Temple and Lehmann bounds for a Coulomb potential with delayed screening in the s wave

In the continuum in three dimensions, H = −½∇² + V(r) in atomic units, with V(r) = −(1/r + 0.02)e^(−0.02r). Bound the lowest level E with ℓ = 0, using N-term polynomials in r times r e^(−r) or in r² times r e^(−0.3r²) as reduced radial functions. Errors are relative to the binding energy.

Bounds are rounded outwards (lower ones down, upper ones up). Errors and the gap come from the printed numbers; errors marked "under" are worst cases, rounded up.

Temple's bound, E ≥ ⟨H⟩ − σ²/(ρ − ⟨H⟩) with σ² = ⟨H²⟩ − ⟨H⟩², follows from (H − E)(H − ρ) ≥ 0. It needs a ρ above ⟨H⟩ and no higher than the rest of this sector's spectrum. Interval arithmetic shows V ≥ −1/r. That Coulomb potential, a constant plus ½[−b/r] with b = 2, adds ½[−b²/(2n + 2)²] to that constant for n nodes. It therefore has its second level at ½[−(2/4)²] ≈ −0.1250, so take ρ = −0.125. For reference, node counting gives −0.499707906 < E < −0.499707905. The tables give the N-term Ritz upper bound, that state's variance and Temple bound, and Lehmann's lower bound. Brackets give errors from the middle of the node count's interval.

For u = r e^(−r), Hu/u = 1/r − 0.5 − e^(−0.02r)/r − 0.02e^(−0.02r). ⟨1/r⟩ = 1, ⟨e^(−0.02r)/r⟩ = 10000/10201 ≈ 0.9802960494 and ⟨e^(−0.02r)⟩ = 1000000/1030301 ≈ 0.9705901479, so ⟨H⟩ ≈ −0.4997078524. The square is 1/r² − 1/r + 0.25 − 2e^(−0.02r)/r² + 0.96e^(−0.02r)/r + 0.02e^(−0.02r) + e^(−0.04r)/r² + 0.04e^(−0.04r)/r + 0.0004e^(−0.04r), so ⟨H²⟩ ≈ 2.0000000 − 1.0000000 + 0.2500000 − 3.9603960 + 0.9410842 + 0.0194118 + 1.9607843 + 0.0384468 + 0.0003769 ≈ 0.2497080 and σ² ≈ 2.698×10⁻⁸, from unrounded values. Temple subtracts (2.698×10⁻⁸)/0.3747 ≈ 7.200×10⁻⁸.
With u normalized and ru added, the matrices of 1, H and H² are S ≈ [[1, 1.5], [1.5, 3]], H ≈ [[−0.499708, −0.74942], [−0.74942, −0.998558]] and G ≈ [[0.249708, 0.374516], [0.374516, 1.24914]]. From the unrounded entries, Ritz's equation is λ² + 0.332564454λ − 0.0835228957 ≈ 0. Lehmann's bound, the best Temple bound in the span, is the root below ρ of det(G − ρH − λ(H − ρS)), here λ² − 2.70922096λ − 1.60352717 ≈ 0.
N | Ritz | its σ² | its Temple bound | Lehmann
1 | −0.499707852 (0.000011%) | 2.70×10⁻⁸ | −0.499707925 (3.9×10⁻⁶%) | −0.499707925 (3.9×10⁻⁶%)
2 | −0.499707892 (2.7×10⁻⁶%) | 5.32×10⁻⁸ | −0.49970804 (0.000027%) | −0.499707919 (2.7×10⁻⁶%)
3 | −0.49970790555 (under 2×10⁻⁷%) | 3.10×10⁻¹¹ | −0.4997079057 (under 2×10⁻⁷%) | −0.4997079056 (under 2×10⁻⁷%)
At N = 3, the Ritz state's innermost 1% of probability carries 78% of σ², and its outermost 1% carries 4%.

For u = r e^(−0.3r²), Hu/u = 0.9 − 0.18r² − e^(−0.02r)/r − 0.02e^(−0.02r). ⟨r²⟩ = 5/2 = 2.5, ⟨e^(−0.02r)/r⟩ ≈ 0.854327 and ⟨e^(−0.02r)⟩ ≈ 0.971359, so ⟨H⟩ ≈ −0.423754. The square is 0.81 − 0.324r² + 0.0324r⁴ − 1.8e^(−0.02r)/r − 0.036e^(−0.02r) + 0.36r e^(−0.02r) + 0.0072r²e^(−0.02r) + e^(−0.04r)/r² + 0.04e^(−0.04r)/r + 0.0004e^(−0.04r), so ⟨H²⟩ ≈ 0.810000 − 0.810000 + 0.337500 − 1.537788 − 0.034969 + 0.506768 + 0.017316 + 1.165823 + 0.033407 + 0.000377 ≈ 0.48843 and σ² ≈ 0.3089. Temple subtracts 0.3089/0.2988 ≈ 1.034.
Adding r²u gives S ≈ [[1, 2.5], [2.5, 10.4167]], H ≈ [[−0.423754, −1.08079], [−1.08079, −1.41357]] and G ≈ [[0.488434, 0.718062], [0.718062, 3.10096]]. From the unrounded entries, Ritz's equation is λ² + 0.101698λ − 0.136583 ≈ 0. Lehmann's is λ² − 0.0474345λ − 1.67619 ≈ 0.
N | Ritz | its σ² | its Temple bound | Lehmann
1 | −0.4237 (15%) | 0.3089 | −1.458 (192%) | −1.458 (192%)
2 | −0.4239 (15%) | 0.3018 | −1.434 (187%) | −1.272 (155%)
3 | −0.4679 (6.4%) | 0.283 | −1.294 (159%) | −0.987 (98%)
4 | −0.469 (6.1%) | 0.2937 | −1.323 (165%) | −0.939 (88%)
6 | −0.4815 (3.6%) | 0.2906 | −1.297 (160%) | −0.811 (62%)
8 | −0.4869 (2.6%) | 0.285 | −1.275 (155%) | −0.734 (47%)
At N = 8 (1.9 s), the Ritz state's innermost 1% of probability carries 82% of σ², and its outermost 1% carries 1%.

With ρ = −0.125, the tables give at best −0.4997079056 ≤ E ≤ −0.49970790555, a gap of 1.0×10⁻⁸%.